Lattice gas on the cubic lattice of linked octahedra, with V₁, V₂ and V₃

The infinite cubic lattice of linked octahedra consists of the integer points (x, y, z) with exactly two coordinates divisible by 3, with metric R² = x² + y² + z². Each site has an occupation n = 0 or 1, and H = Σ V nᵢnⱼ, counting each pair once, with couplings labelled by symmetry class.

class | R² | example | pairs per site
1 | 1 | (1,0,0) to (2,0,0) | 1/2
2 | 2 | (1,0,0) to (0,1,0) | 2
3 | 4 | (−1,0,0) to (1,0,0) | 1/2

Bound the least energy per site E₀ at each density θ from 0 to 1/2, for (V₁, V₂, V₃) = (12, 4, 3) and (−6, 1, 1).

With spatial averages θ = ⟨n⟩ and P = ⟨nᵢnⱼ⟩, the energy per site is E = (1/2)V₁P₁ + 2V₂P₂ + (1/2)V₃P₃. An inequality that holds in every state of a small cluster can be averaged over all the cluster's symmetry images. That makes it a linear constraint on these moments in any configuration, periodic or not. Below, a, b, c, … are the values on a cluster's sites, in order, and brackets give the classes of their pairs. Coexisting domains of two structures attain the chord between their points (θ, E). Kanamori's method proves a chord to be E₀ by writing E minus the chord as a sum of nonnegative terms.

For (12, 4, 3), E = 6P₁ + 8P₂ + (3/2)P₃. A search of periodic cells suggests these structures, with moments (θ, P₁, P₂, P₃):
I: the empty lattice; (0, 0, 0, 0); E = 0
II: particles only where y ≡ 1 mod 3 (6-site cell, space group P4mm); (1/6, 0, 0, 0); E = 0
III: particles only at (0,−1,0), (2,0,0), (0,1,0), (1,0,3), with periods (3,3,0), (3,0,3), (0,3,3) (12-site cell, space group I4/mcm); (1/3, 0, 0, 1/3); E = 1/2
IV: particles only at (0,0,−1), (0,−1,0), (2,0,0), (0,2,0), (0,0,1), (1,0,3), with periods (3,3,0), (3,0,3), (0,3,3) (12-site cell, space group I4cm); (1/2, 0, 1/6, 1/3); E = 11/6

Chord I–II is exact, as E = 6P₁ + 8P₂ + (3/2)P₃ ≥ 0.
On the regular octahedron a (0,0,−1), b (0,−1,0), c (−1,0,0), d (1,0,0), e (0,1,0), f (0,0,1) [ab, ac, ad, ae, bc, bd, bf, ce, cf, de, df, ef in class 2; af, be, cd in 3], the integer N = a+b+c+d+e+f has ⟨N⟩ = 6θ and ⟨N²⟩ = 6θ + 24P₂ + 6P₃, so (N−1)(N−2) ≥ 0 gives L₁ = 1 − 6θ + 12P₂ + 3P₃ ≥ 0.
Chord II–III is exact, as E − (3θ − 1/2) = (1/2)L₁ + 6P₁ + 2P₂ ≥ 0.
On the equilateral triangle a (1,0,0), b (0,1,0), c (0,0,1) [all pairs in class 2], (a+b+c−1)(a+b+c−2) ≥ 0 gives L₂ = 1 − 3θ + 3P₂ ≥ 0.
On the sites of L₁, N = a+b+c+d+e+f has ⟨N⟩ = 6θ and ⟨N²⟩ = 6θ + 24P₂ + 6P₃, so (N−2)(N−3) ≥ 0 gives L₃ = 1 − 4θ + 4P₂ + P₃ ≥ 0.
Chord III–IV is exact, as E − (8θ − 13/6) = (2/3)L₂ + (3/2)L₃ + 6P₁ ≥ 0.

So at chemical potential μ the ground state has θ = 1/6 for 0 < μ < 3 and θ = 1/3 for 3 < μ < 8. A linear program at fixed θ also bounds E₀, starting from the range that the one-site moment leaves each term alone (Fréchet's inequalities). The table gives its bound at the θ of II, III and IV as larger clusters are admitted, and the worst gap there, relative to the 49/24 by which IV beats a random arrangement with the same θ, which has E = 31/8.

θ | 1/6 | 1/3 | 1/2 | gap
each term alone (Fréchet) | 0 | 0 | 0 | 90%
plus L on ≤ 3 sites | 0 | 0 | 4/3 | 24%
plus L on ≤ 6 sites | 0 | 1/2 | 11/6 | 0

For (−6, 1, 1), E = −3P₁ + 2P₂ + (1/2)P₃. The candidates are:
I: θ = 0, E = 0
V: particles only where z ≡ 1, 2 mod 6 (12-site cell, space group P4/mmm); (1/6, 1/6, 0, 0); E = −1/2
VI: particles only where 3x + y − z ≡ 1, 2 mod 6 (12-site cell, space group Imma); (1/3, 1/3, 1/12, 0); E = −5/6
VII: particles only where x + y + z ≡ 1, 2 mod 6 (12-site cell, space group R-3m); (1/2, 1/2, 1/4, 0); E = −1

On (1,0,0), (2,0,0) [in class 1], L₄ = ⟨b(1−a)⟩ = θ − P₁ ≥ 0.
Chord I–V is exact, as E + 3θ = 3L₄ + 2P₂ + (1/2)P₃ ≥ 0.
Chord V–VI is exact, as E − (−2θ − 1/6) = (1/6)L₁ + 3L₄ ≥ 0.
Chord VI–VII is exact, as E − (−θ − 1/2) = (1/2)L₃ + 3L₄ ≥ 0.
So θ = 1/6 for −3 < μ < −2 and θ = 1/3 for −2 < μ < −1. At θ = 1/2 the linear program's bound, with Fréchet's inequalities always kept, drops from −1 to −7/6 without L₃. No other single L matters there.

The searches whose results were kept took under 0.01 s, with candidate clusters and inequalities already listed.